Entropy of the four-colouring problem on a three-dimensional net with coordination 3, 5 and 6

The infinite net has sites A, B and C in each cell (x,y,z). The bonds are A–B, A–B(0,1,0), A–C, A–C(0,1,0), A–C(0,0,−1), A–C(0,1,−1), B–C(−1,0,0) and their translates, where a bare letter means cell 0. Each site has one of the colours a, b, c, d, and δᵢⱼ is 1 for equal colours and 0 otherwise. The Boltzmann weight has a factor (1 − δᵢⱼ) for each bond. Z sums these weights on a box of N sites with free boundaries. Bound p = lim (ln Z)/N, the entropy per site.

Bounds are rounded outwards (lower ones down, upper ones up). Gaps and percentages come from the printed numbers.

Label sublattices by x mod 2, and give the states a, b, c, d independent probabilities (1/2, 0, 1/2, 0) on A₀, B₁ and C₁; (0, 1/2, 0, 1/2) on A₁, B₀ and C₀, which breaks no exclusion. No state has an entropy above p, so p ≥ 0.6931.

Order the sites by z, then y, then x, then letter, and write the weight as a product of one factor W per site, which depends on that site and on a few earlier ones, its shield. Summing over the last site turns its W into a number R(shield), and so on backwards, so each site multiplies Z by between min R and max R. Moving a positive factor from some sites in one W to their translates in another leaves p unchanged, and can make R more even. Each site is numbered 0, and its shield 1, 2, … is the first k of its list, but always includes those before the semicolon, with which it interacts.
A: C(0,1,−1), C(0,0,−1); A(0,−1,0), C(−1,0,0), C(0,2,−1), C(0,−1,0), A(1,−1,0), A(−1,0,0), C(1,1,−1)
B: A, C(−1,0,0), A(0,−1,0);
C: A, A(0,−1,0); C(0,−1,0), A(1,−1,0), C(1,1,−1), C(1,0,−1), C(0,−2,0), C(0,2,−1), C(0,1,−1)
Shield states are listed up to permuting the colours. States that break an exclusion within the shield cannot occur, and are left out.

With nothing moved, only the sites that interact with site 0 matter.
A: W = (1 − δ₀₁)(1 − δ₀₂), so R(aa) = 3, R(ab) = 2.
B: W = (1 − δ₀₁)(1 − δ₀₂)(1 − δ₀₃), so R(aaa) = 3, R(aab) = R(aba) = R(abb) = 2, R(abc) = 1.
C: W = (1 − δ₀₁)(1 − δ₀₂), so R(aa) = 3, R(ab) = 2.
Hence 2 × 1 × 2 ≤ e^(3p) ≤ 3 × 3 × 3, and 0.462 ≤ p ≤ 1.099.

At k = 3, move factors from 1,2 of A to 0,3 of C; 1,3 of B to 0,3 of A and 1,2 of C to 0,3 of A.
A: With the exclusion already obeyed on 2–3, W = (1 − δ₀₁)(1 − δ₀₂) · (3/4)^δ₁₂ · (3/2)^(2δ₀₃), so R(aab) = 27/16 + 2×3/4 = 51/16, R(aba) = 2, R(abc) = 9/4 + 1 = 13/4.
B: W = (1 − δ₀₁)(1 − δ₀₂)(1 − δ₀₃) · (2/3)^δ₁₃, so R(aaa) = R(aab) = R(abb) = 3×2/3 = 2, R(aba) = 2×2/3 = 4/3, R(abc) = 1.
C: With the exclusion already obeyed on 2–3, W = (1 − δ₀₁)(1 − δ₀₂) · (4/3)^δ₀₃ · (2/3)^δ₁₂, so R(aab) = 8/9 + 2×2/3 = 20/9, R(aba) = 2, R(abc) = 4/3 + 1 = 7/3.
Hence 2 × 1 × 2 ≤ e^(3p) ≤ 13/4 × 2 × 7/3, and 0.462 ≤ p ≤ 0.907.

Next, arbitrary moved factors are optimized for each side separately, the lower one by a local search. The upper bound is then the Markov entropy decomposition, which replaces the entropy per site by that of a site given its shield. Gaps are relative to Δ ≈ 0.760, the midpoint of the best bounds.
k | shield states | p ≥ | p ≤ | gap/Δ | time
2 | 9 | 0.462 | 1.099 | 84% | 0.05 s
3 | 11 | 0.462 | 0.894 | 57% | 0.06 s
4 | 25 | 0.462 | 0.847 | 51% | 0.06 s
5 | 77 | 0.590 | 0.847 | 34% | 0.1 s
6 | 205 | 0.663 | 0.836 | 23% | 0.1 s
7 | 789 | 0.669 | 0.830 | 21% | 0.2 s
8 | 2,717 | 0.685 | 0.830 | 19% | 0.7 s
9 | 9,253 | 0.697 | 0.823 | 17% | 4 s

Adding C(0,2,−1) for A and C(1,1,−1) for C at k = 5 divides the gap by 1.5, while adding A(1,−1,0) for A and C(0,−2,0) for C at k = 7 removes 6.9% of it. The table's lower bounds first beat the product state's at k = 9. The Bethe approximation, 0.7631, is not excluded by the bounds. At k = 6, the upper bound is 1.099 with nothing moved, no better with one-site factors, 0.849 with pairs, 0.846 with triples and 0.836 with four-site factors, as with all factors.